A donor in a square quantum well in a strong magnetic field

A unit charge sits at the origin, and the electron is kept to −0.125 < z < 0.375 by hard walls, with no image forces. In effective atomic units the nonrelativistic electron has H = ½(p + A)² − 500 − 1/r, with A = 500(−y, x, 0), so B = 1000, and the lowest Landau level is at 0. In the 3D continuum, enclose E, the lowest level with L_z = 0.

Bounds, including those on constants and percentages, are rounded outwards (lower ones down, upper ones up), as are the least and greatest depths. Gaps and percentages come from the printed numbers.

Binding is measured from the empty well's lowest level, 2π² ≈ 19.73921.

The Landau level n costs 1000n. Let Vₙ(z) be the attraction's element between levels 0 and n. A unit charge at the origin has V₀ = √500·g, with ζ = √500·|z| and g = √π exp(ζ²) erfc ζ. That peaks at √(500π) ≤ 39.7, where (Vₙ/V₀)² = 1/4, 9/64 and 25/256 for n = 1, 2, 3, and falls as 1/|z| − 0.001/|z|³. On n ≥ 1, a computed matrix norm gives 1/r ≤ 1.61n√B, so the attraction and E use at most 1.61/√1000 + 19.740/1000 ≤ 0.071 of those levels' cost. Completing the square on them puts E between the lowest levels of the 1D wells V₀ and
  W = V₀ + Y/0.929,  Y = Σ Vₙχₙ over all n ≥ 1.
Freezing z gives χₙ = Vₙ/(1000n), and Schur's test allows the smoothed χₙ = (1000n + ½p_z²)⁻¹Vₙ, taken on the whole line. The table's Y is summed from unrounded Vₙ.
z | axial attraction | V₀ | V₁ | V₂ | frozen Y | smoothed Y
0 | ∞ | 39.6 | 19.8 | 15 | 0.69 | 0.35
0.01 | 100 | 31.3 | 12.2 | 7.8 | 0.20 | 0.16
0.02 | 50.0 | 25.5 | 7.86 | 4.2 | 0.075 | 0.076
0.04 | 25.0 | 18.2 | 3.61 | 1.4 | 0.014 | 0.019
0.08 | 12.5 | 11.1 | 1.06 | 0.23 | 0.0011 | 0.0018
0.2 | 5.00 | 4.88 | 0.109 | 0.0068 | 1.2e-5 | 1.4e-5

The nodes of u″ = −q²u, q² = 2(depth + ε), count the levels below ε. Take ε = 6.4 with the frozen W's greatest depth in each step, and ε = 9.8 with V₀'s least. Start from u(−0.125) = 0, and carry q and u′/u unrounded.
z | greatest | q | final u′/u | least | q | final u′/u
−0.125 to −0.05 | 15.8 | 6.66 | 12.2 | 7.56 | 5.89 | 12.5
−0.05 to −0.03 | 21.4 | 7.46 | 8.90 | 15.7 | 7.14 | 9.14
−0.03 to −0.015 | 28.4 | 8.34 | 6.92 | 21.2 | 7.87 | 7.21
−0.015 to −0.004 | 36.5 | 9.26 | 5.55 | 28.1 | 8.71 | 5.90
−0.004 to 0.005 | 40.4 | 9.67 | 4.48 | 35 | 9.47 | 4.84
0.005 to 0.015 | 35.5 | 9.15 | 3.48 | 28.1 | 8.71 | 3.89
0.015 to 0.026 | 28.4 | 8.34 | 2.61 | 22.8 | 8.07 | 3.04
0.026 to 0.04 | 23 | 7.67 | 1.72 | 18.1 | 7.47 | 2.16
0.04 to 0.06 | 18.2 | 7.01 | 0.709 | 13.8 | 6.87 | 1.16
0.06 to 0.07 | 13.9 | 6.37 | 0.301 | 12.3 | 6.65 | 0.711
0.07 to 0.1 | 12.4 | 6.13 | −0.833 | 9.18 | 6.16 | −0.431
0.1 to 0.12 | 9.22 | 5.59 | −1.48 | 7.83 | 5.94 | −1.15
0.12 to 0.16 | 7.86 | 5.34 | −2.81 | 6.02 | 5.62 | −2.56
0.16 to 0.21 | 6.05 | 4.99 | −4.77 | 4.65 | 5.38 | −4.65
0.21 to 0.375 | 4.67 | 4.71 | −2100 | 2.64 | 4.99 | 2270 (after a node)
With 0 and 1 nodes, 6.4 ≤ E ≤ 9.8.

With fine steps, and χ₁ to χ_N smoothed and used in the trial f(z)(|0⟩ + Σχₙ|n⟩):
N | lower | upper | gap/binding | seconds
0 | 8.111 | 8.149 | 0.33% | 0.1
1 | 8.117 | 8.131 | 0.12% | 0.1
3 | 8.1190 | 8.1256 | 0.057% | 0.1
10 | 8.1197 | 8.1238 | 0.035% | 0.1
40 | 8.1198 | 8.1234 | 0.031% | 0.1
Relative gaps use the electron's binding energy at the best upper bound, 11.61581. The adiabatic approximation, which keeps V₀ alone, has its level between 8.1479 and 8.1486. So the fine steps account for a gap of at most 0.0061%, and that approximation misses between 0.21% and 0.25% of the binding.

The adiabatic state has ⟨V₀⟩ ≈ 12.5, ⟨z⟩ ≈ 0.10 and √⟨z²⟩ ≈ 0.138 (uncertified), and rms distance from the axis √(2/1000) ≈ 0.0447.

Varying the lower wall's z at fixed width:
lower wall's z | lower | upper
0 | 15.02729 | 15.02800
−0.0625 | 12.2768 | 12.2788
−0.125 | 8.1198 | 8.1234
−0.1875 | 4.9124 | 4.9170
−0.25 | 3.8043 | 3.8092